Certified correlations of the spin-(½, 1, ½) Heisenberg three-leg ladder

Each cell n ∈ ℤ has spins aₙ, bₙ and cₙ of lengths ½, 1 and ½ (ħ = 1), and

H = Σₙ [aₙ·aₙ₊₁ + bₙ·bₙ₊₁ + cₙ·cₙ₊₁ + 0.5 (aₙ·bₙ + bₙ·cₙ)].

Bound the mean of O = bₙ·bₙ₊₁, averaged over n, in every ground state, and then other correlations.

Bounds, including those on probabilities, are rounded outwards (lower ones down, upper ones up). Widths and probabilities come from the printed bounds.

The spectrum of O runs from −2 to 1. A matrix-product state of bond dimension χ = 48 has energy at most U = −2.6225 per cell. A ground state of H is a trial state for H + tΣₙO, so if that operator's energy is at least L(t), then t⟨O⟩ ≥ L(t) − U.

For t = 2, that operator is the sum of the translates of

K = a₂·a₃ + 1.5 b₁·b₂ + 1.5 b₂·b₃ + c₁·c₂ + 0.5 a₂·b₂ + 0.5 b₂·c₂.

The lowest sectors of K begin at −4.809 for total spin 0, −6.112 for 1 and −5.268 for 2. So ⟨O⟩ ≥ (−6.112 + 2.6225)/2 ≥ −1.745.

For t = −1, take

K = a₁·a₂ + c₁·c₂ + 0.25 a₁·b₁ + 0.25 a₂·b₂ + 0.25 b₁·c₁ + 0.25 b₂·c₂.

The lowest sectors of K begin at −1.773 for total spin 0, −1.707 for 1 and −1.556 for 2. The lowest is a root of 16λ⁴ + 32λ³ − 12λ − 1. So ⟨O⟩ ≤ (−1.773 + 2.6225)/(−1) ≤ −0.849.

Averaged over translations, any state's density matrix on the consecutive sites b₁, c₁, a₂, b₂, c₂, a₃, b₃, c₃, a₄ (written b₁…a₄) has equal marginals on its first and last six spins. Minimizing the energy over all such matrices, at round values of t picked with hindsight from the optimization below, gives:

t | L(t) | ⟨O⟩
−2 | −2.086 | ≤ −0.268
−1 | −1.445 | ≤ −1.177
−0.5 | −2.091 | ≤ −1.063
5 | −10.092 | ≥ −1.494
10 | −17.553 | ≥ −1.494
20 | −32.529 | ≥ −1.496

With t optimized for each side, and shown rounded, the interval closes as follows. Each row rests on separate certificates, which are not printed. At infinite t, H drops out, which leaves a bound on O alone, such as an end of its spectrum. Widths are fractions of the operator's spectral range.

best cluster tried of each length, by L(0) | L(0) | best t (lower, upper) | ⟨O⟩ | width | time
a₁…c₂ | −3.638 | ∞, −1.067 | −2 to −0.905 | 37% | 0.1 s
b₁…b₃ | −3.156 | ∞, −1.06 | −1.501 to −0.932 | 19% | 0.1 s
a₁…b₃ | −2.981 | ∞, −1.058 | −1.501 to −1.051 | 15% | 0.3 s
b₁…a₄ | −2.780 | 7.4, −1.03 | −1.493 to −1.178 | 11% | 0.8 s

Without any U, b₁…a₄ allows −1.501 to 1; with U = −1.99999 (χ = 1), −1.501 to −0.609; with U = −2.319 (χ = 2), −1.501 to −0.899; with U = −2.473 (χ = 4), −1.501 to −1.040; with U = −2.583 (χ = 8), −1.497 to −1.141.

The same method bounds other means. The last two columns, from the density matrix that gives L(0) and from the trial state, are uncertified.

operator | spectral range | proved on b₁…a₄ | width | at L(0) | trial state
aₙ·aₙ₊₁ | 1 | −0.501 to −0.272 | 23% | −0.446 | −0.400
bₙ·bₙ₊₁ | 3 | −1.493 to −1.178 | 11% | −1.401 | −1.304
aₙ·bₙ | 1.5 | −0.837 to 0.063 | 60% | −0.472 | −0.518
cₙ·aₙ₊₁ | 1 | −0.423 to 0.133 | 56% | −0.150 | −0.173
aₙ·cₙ | 1 | −0.165 to 0.25 | 42% | 0.143 | 0.173
bₙ·aₙ₊₁ | 1.5 | −0.090 to 0.5 | 39% | 0.375 | 0.402
aₙ·bₙ₊₁ | 1.5 | −0.152 to 0.5 | 43% | 0.409 | 0.402
cₙ·aₙ₊₂ | 1 | −0.196 to 0.25 | 45% | 0.144 | 0.154
bₙ·aₙ₊₂ | 1.5 | −0.709 to 0.132 | 56% | −0.374 | −0.357

These averages over n have consequences. The spins aₙ and aₙ₊₁ are entangled for at least some n, as −0.272 < −0.25, the limit for separable states, and form a singlet with mean probability 52.2 to 75.1%. The spins bₙ and bₙ₊₁ are entangled for at least some n, as −1.178 < −1. The spins aₙ and bₙ add up to ½ with mean probability 29.1 to 89.2%. The signs of ⟨aₙ·bₙ⟩, ⟨cₙ·aₙ₊₁⟩, ⟨aₙ·cₙ⟩, ⟨bₙ·aₙ₊₁⟩, ⟨aₙ·bₙ₊₁⟩, ⟨cₙ·aₙ₊₂⟩ and ⟨bₙ·aₙ₊₂⟩ stay open.